A quantum Hall bilayer at total filling 2/3 of the lowest Landau level, with softened Coulomb repulsion

Spin-polarized electrons, half in each of two infinite planes, are confined to the lowest Landau level, at total filling ν = 2/3, with no tunnelling. Lengths are in magnetic lengths ℓ, and energies in e²/ℓ. The Coulomb law is softened over a length 1. The pair potential is v(r) = 1/√(r² + 1), with transform v̂(k) = 2π exp(−k)/k. Between the layers it is v_o = v(√(r² + d²)), for separations d = 0.6, 1 and 4. We bound ε, the least interaction energy per particle less the uniform mean field, in this projected model.

Bounds are rounded outwards: lower ones and their terms down, and upper ones (the trial states' energies) up. Gaps and percentages come from the printed numbers.

A particle has on average aₘ ≥ 0 partners of relative angular momentum m in its own layer, and bₘ ≥ 0 in the other. The guiding centres Rⱼ have three nonnegative structure factors s = ⟨|Σⱼσⱼ exp(ik·Rⱼ)|²⟩/N, averaged over angles. In s₊, σ = 1 and the mean density's peak is removed; in s₋, σ = ±1 by layer; and in sₓ, σ flips the layer. With [f] = ∫s f exp(−x/2) dx, x = k² and Laguerre's Lₘ(x),

aₘ = 2/3 − 2(−1)ᵐ + ([Lₘ]₊ + [Lₘ]₋)/2, bₘ = 2/3 + ([Lₘ]₊ − [Lₘ]₋)/2, [Lₘ]ₓ = (−1)ᵐ(2 − bₘ).

The last relation holds because swapping a pair's labels is, by the statistics, swapping its positions. Likewise aₘ = 0 for even m. With U_± = (v̂ ± v̂_o)/(8π), ε = ε₀ + ([U₊]₊ + [U₋]₋)/2, where ε₀ = −½∫(U₊ + U₋) exp(−x/2) dx = −0.32784, rounded down. Since s ≥ 0, any W ≤ U has [W] ≤ [U], and any Y ≥ 0 has [Y] ≥ 0. A certificate is a W whose moment the constraints bound from below. Interval arithmetic proves each inequality for all x > 0.

d = 0.6.
W₊ = 0.0365L₀ + 0.0045L₁ = 0.041 − 0.0045x ≤ U₊
W₋ = 0.0125L₀ + 0.0035L₁ = 0.016 − 0.0035x ≤ U₋

x | 0.5 | 1 | 2 | 4 | 6 | 10 | 15
U₊ | 0.3293 | 0.1699 | 0.0770 | 0.0290 | 0.0147 | 0.0053 | 0.0020
W₊ | 0.0388 | 0.0365 | 0.0320 | 0.0230 | 0.0140 | −0.0040 | −0.0265
U₋ | 0.0193 | 0.0141 | 0.0090 | 0.0048 | 0.0029 | 0.0014 | 0.0006
W₋ | 0.0143 | 0.0125 | 0.0090 | 0.0020 | −0.0050 | −0.0190 | −0.0365

So [W₊]₊ + [W₋]₋ = 0.082 − 0.082ν + 0.024b₀ + 0.008a₁ + 0.001b₁, and ε ≥ −0.32784 + 0.01366 = −0.31418.

d = 1.
W₊ = 0.042L₀ + 0.0065L₁ = 0.0485 − 0.0065x ≤ U₊
W₋ = 0.025L₀ + 0.0065L₁ = 0.0315 − 0.0065x ≤ U₋

x | 0.5 | 1 | 2.4 | 4.9 | 7 | 10 | 15
U₊ | 0.3044 | 0.1527 | 0.0523 | 0.0173 | 0.0089 | 0.0042 | 0.0016
W₊ | 0.0453 | 0.0420 | 0.0329 | 0.0167 | 0.0030 | −0.0165 | −0.0490
U₋ | 0.0443 | 0.0312 | 0.0162 | 0.0074 | 0.0045 | 0.0024 | 0.0011
W₋ | 0.0283 | 0.0250 | 0.0159 | −0.0004 | −0.0140 | −0.0335 | −0.0660

So [W₊]₊ + [W₋]₋ = 0.108 − 0.097ν + 0.017b₀ + 0.013a₁, and ε ≥ −0.32784 + 0.02166 = −0.30618.

d = 4.
W₊ = 0.06815L₀ + 0.02065L₁ + 0.0055L₂ + 0.0011L₃ = 0.0954 − 0.03495x + 0.0088x²/2 − 0.0011x³/6 ≤ U₊
W₋ = 0.06775L₀ + 0.02065L₁ + 0.0055L₂ + 0.0011L₃ = 0.095 − 0.03495x + 0.0088x²/2 − 0.0011x³/6 ≤ U₋

x | 0.5 | 1 | 2.5 | 2.6 | 4 | 7 | 9.4 | 9.5
U₊ | 0.1935 | 0.0960 | 0.0328 | 0.0311 | 0.0169 | 0.0067 | 0.0038 | 0.0037
W₊ | 0.0790 | 0.0647 | 0.0327 | 0.0311 | 0.0143 | 0.0035 | 0.0034 | 0.0033
U₋ | 0.1552 | 0.0879 | 0.0323 | 0.0307 | 0.0169 | 0.0067 | 0.0038 | 0.0037
W₋ | 0.0786 | 0.0643 | 0.0323 | 0.0307 | 0.0139 | 0.0031 | 0.0030 | 0.0029

So [W₊]₊ + [W₋]₋ = 0.2068 − 0.1908ν + 0.0004b₀ + 0.0413a₁ + 0.0022a₃, and ε ≥ −0.32784 + 0.03980 = −0.28804.

Upper bounds come from Hartree–Fock states. In a coherent one every electron is in the layers' even superposition, and in a staggered one each layer has its own shifted copy of the pattern.

State | d = 0.6 | d = 1 | d = 4
coherent uniform occupation | −0.2096 | −0.1985 | −0.1476
coherent stripes | −0.2739 (period 4.5) | −0.2611 (period 4.6) | −0.1968 (period 4.7)
coherent triangular Wigner crystal | −0.2840 (of holes) | −0.2706 (of holes) | −0.2035 (of holes)
coherent triangular crystal of 2-particle bubbles | −0.2737 (of holes) | −0.2612 (of holes) | −0.1978 (of holes)
staggered stripes | −0.2709 (period 8.2) | −0.2578 (period 6.8) | −0.2405 (period 4.6)
staggered triangular Wigner crystal | −0.2657 | −0.2642 | −0.2611
staggered square Wigner crystal | −0.2696 | −0.2666 | −0.2596

Optimized lower bounds follow, first from the pair constraints up to a given m, and last with one group of them left out.

Constraints | d = 0.6 | d = 1 | d = 4 | Time
s ≥ 0 alone | −0.3279 | −0.3279 | −0.3279 | –
m ≤ 1 | −0.3140 | −0.3057 | −0.2939 | 0.06 s
m ≤ 3 | −0.3140 | −0.3050 | −0.2880 | 0.08 s
m ≤ 5 | −0.3137 | −0.3049 | −0.2880 | 0.1 s
m ≤ 7 | −0.3131 | −0.3046 | −0.2880 | 0.2 s
m ≤ 11 | −0.3128 | −0.3041 | −0.2874 | 0.3 s
m ≤ 15 | −0.3127 | −0.3041 | −0.2871 | 0.3 s
m ≤ 19 | −0.3126 | −0.3041 | −0.2871 | 0.4 s
m ≤ 19 without the statistics' zeros | −0.3127 | −0.3041 | −0.2878 | –
m ≤ 18 without aₘ ≥ 0 | −0.3145 | −0.3100 | −0.3028 | –
m ≤ 19 without bₘ ≥ 0 | −0.3184 | −0.3082 | −0.2872 | –
m ≤ 19 without sₓ ≥ 0 | −0.3128 | −0.3044 | −0.2871 | –

With gaps relative to the best trial energy:
At d = 0.6, −0.3126 ≤ ε ≤ −0.2840 (10%).
At d = 1, −0.3041 ≤ ε ≤ −0.2706 (12%).
At d = 4, −0.2871 ≤ ε ≤ −0.2611 (10%).

The first amplitudes at the relaxations' optima are uncertified, and 0 means under 0.0005.

m | 0 | 1 | 2 | 3 | 4 | 5 | 6 | 7
pseudopotential Vₘ in a layer | 0.546 | 0.386 | 0.310 | 0.264 | 0.234 | 0.212 | 0.196 | 0.182
d = 0.6, Vₘ across | 0.510 | 0.373 | 0.303 | 0.261 | 0.232 | 0.210 | 0.194 | 0.181
d = 0.6, aₘ | 0 | 0 | 0 | 2.12 | 0 | 0 | 0 | 2.33
d = 0.6, bₘ | 0 | 0.44 | 2.85 | 0.88 | 0 | 0 | 0 | 0
d = 1, Vₘ across | 0.464 | 0.354 | 0.293 | 0.254 | 0.227 | 0.207 | 0.192 | 0.179
d = 1, aₘ | 0 | 0 | 0 | 1.46 | 0 | 1.82 | 0 | 1.43
d = 1, bₘ | 0 | 0.50 | 2.97 | 0.74 | 0 | 0 | 0 | 0
d = 4, Vₘ across | 0.221 | 0.203 | 0.189 | 0.178 | 0.168 | 0.159 | 0.152 | 0.146
d = 4, aₘ | 0 | 0 | 0 | 0.38 | 0 | 4.95 | 0 | 0.89
d = 4, bₘ | 0 | 1.19 | 2.33 | 0 | 0 | 0.09 | 0.10 | 0.12